TM gap above band 2 of a rectangular photonic crystal of round rods, with plane group p2mg

Light in the plane of an infinite crystal obeys −∇²E = (2πν)² εE, for the field perpendicular to the plane, where ν is 1 over the vacuum wavelength. The cell is spanned by perpendicular vectors of lengths 1 and 0.8. With centres in fractional coordinates, ε = 4 in discs of radius 0.2 centred at (1/4, 0.2) and (3/4, 0.8); and ε = 1 elsewhere. Bound max ν₂(k) and min ν₃(k) over the Brillouin zone.

Bounds, including that on |k|, are rounded outwards (lower ones down, upper ones up). So are the percentages that bound gap/midgap, which come from the printed bounds on ν.

Wave vectors are listed in the reciprocal basis, so exp(2πi G·r) is periodic for integers G = (h, j), and |G|² = h² + 1.5625j². The discs fill f = 2×π×0.2²/0.8 ≈ 0.31416 of the cell. So ε has mean 1.942 and Fourier coefficients 3 × f F S, where F = 2J₁(x)/x at x = 2π|G| × radius, and S is the mean of exp(−2πi G·r) over the centres. These are the first few, with each entry calculated from unrounded values:

G | G² | x | F | S | coefficient
(1, 0) | 1 | 1.26 | 0.815 | 0 | 0
(0, 1) | 1.5625 | 1.57 | 0.722 | 0.309 | 0.210
(1, 1) | 2.5625 | 2.01 | 0.573 | −0.951 | −0.513
(2, 0) | 4 | 2.51 | 0.393 | −1 | −0.370
(2, 1) | 5.5625 | 2.96 | 0.238 | −0.309 | −0.069
(0, 2) | 6.25 | 3.14 | 0.181 | −0.809 | −0.138
(1, 2) | 7.25 | 3.38 | 0.110 | −0.588 | −0.061

Write [g] for a function's matrix in the kept plane waves. Ritz's method, with [ε], gives upper bounds. By Cauchy–Schwarz, multiplication by a positive g is at least the operator that is [1/g]⁻¹ on those waves and 0 on the rest. Apply that to g = c − ε, with a constant c > 4. The omitted waves then decouple and see ε = c. So replacing [ε] by c − [1/g]⁻¹ gives lower bounds, so long as each omitted wave has |k + G|² ≥ cν².

Symmetry and time reversal leave 1/4 of the zone, a quadrilateral with corners Γ = (0, 0), X = (1/2, 0), Y = (0, 1/2) and S = (1/2, 1/2). There |k| ≤ 0.801, so c = (least omitted |G| − 0.801)²/0.94², rounded down, serves up to ν = 0.94. Where a coarse search puts the edges:

waves | next G² | c | ν₂ at Γ | ν₃ at (3/8, 1/2) | time
15 | 6.25 | 3.26 | ≤ 0.593, no lower bound | ≤ 0.670, no lower bound | 3 ms
47 | 18.0625 | 13.4 | [0.5877, 0.5910] | [0.6534, 0.6599] | 7 ms
133 | 55.0625 | 49.5 | [0.59032, 0.59075] | [0.65846, 0.65932] | 24 ms
353 | 140.5625 | 138 | [0.590620, 0.590715] | [0.65904, 0.65923] | 0.3 s

With 353 waves, the symmetry points and corners have:

k | vacuum ν² | ν₂ | ν₃
Γ | 0, 1 (×2) | [0.590, 0.591] | [0.762, 0.763]
X | 1/4 (×2), 29/16 (×4) | [0.351, 0.352] | [0.885, 0.886]
Y | 0.39 (×2), 1.39 (×4) | [0.452, 0.453] | [0.773, 0.774]
S | 0.64 (×4) | [0.491, 0.492] | [0.659, 0.660]

The quadratic form is convex in k. So on a triangle, the top Ritz value in the centre's two lowest states is greatest at a corner, and bounds ν₂ from above. Five triangles give ν₂ ≤ 0.6459:

corners | its ν there
Γ, (0, 1/4), (1/4, 1/4) | 0.6150, 0.5947, 0.5499
Γ, X, (1/4, 1/4) | 0.6459, 0.3834, 0.5382
(0, 1/4), Y, (1/4, 1/4) | 0.5833, 0.4874, 0.5859
(1/4, 1/4), Y, S | 0.5862, 0.4923, 0.5465
(1/4, 1/4), X, S | 0.5416, 0.3712, 0.5492

For ν₃, take the lower-bound form, replace it by its tangent in k at the centre, and add a large penalty, of rank two, on its own two lowest states there. The least eigenvalue is then at most ν₃², and concave in k, so it's least at a corner. Five triangles give ν₃ ≥ 0.5829:

corners | its ν there
Γ, Y, (1/4, 1/4) | 0.7206, 0.6727, 0.7010
Γ, X, (1/4, 1/4) | 0.6995, 0.8544, 0.7078
(1/4, 1/4), Y, S | 0.6716, 0.7341, 0.5829
(1/4, 1/4), X, (1/2, 1/4) | 0.7036, 0.8713, 0.7585
(1/4, 1/4), (1/2, 1/4), S | 0.7130, 0.7507, 0.6005

Now bisect the worst cell repeatedly, each half keeping its parent's bound if that is better.

triangles | max ν₂ ≤ | min ν₃ ≥ | gap/midgap ≥ | time
2 + 2 | 0.6962 | 0.5097 | not proved | 0.1 s
5 + 5 | 0.6459 | 0.5829 | not proved | 0.4 s
20 + 20 | 0.5925 | 0.6519 | 9.5% | 1.9 s
80 + 80 | 0.5908 | 0.6538 | 10.1% | 8.7 s

So 0.5908 < ν < 0.6538 has no TM mode. Conversely ν₂ ≥ 0.590620 at Γ and ν₃ ≤ 0.6540 at (7/16, 1/2), which encloses both edges and limits the ratio to 10.2%. Before rounding, the cutoff's uncertainty in those two levels makes up nearly all of the enclosures' combined width. Those two Ritz states hold 92% and 49% of their electric energy where ε = 4.

TE modes fill this gap: band 2 runs from below 0.414 at X to above 0.777 at Γ.

With 147 waves and other sizes:

radius | max ν₂ | min ν₃
0.17 | [0.624, 0.626] | [0.705, 0.707]
0.19 | [0.600, 0.602] | [0.671, 0.673]
0.21 | [0.581, 0.582] | [0.634, 0.636]
0.23 | [0.566, 0.567] | [0.597, 0.599]

Raising ε anywhere lowers every frequency, so 0.602 < ν < 0.634 stays free of TM modes even if each radius errs independently by up to 0.01.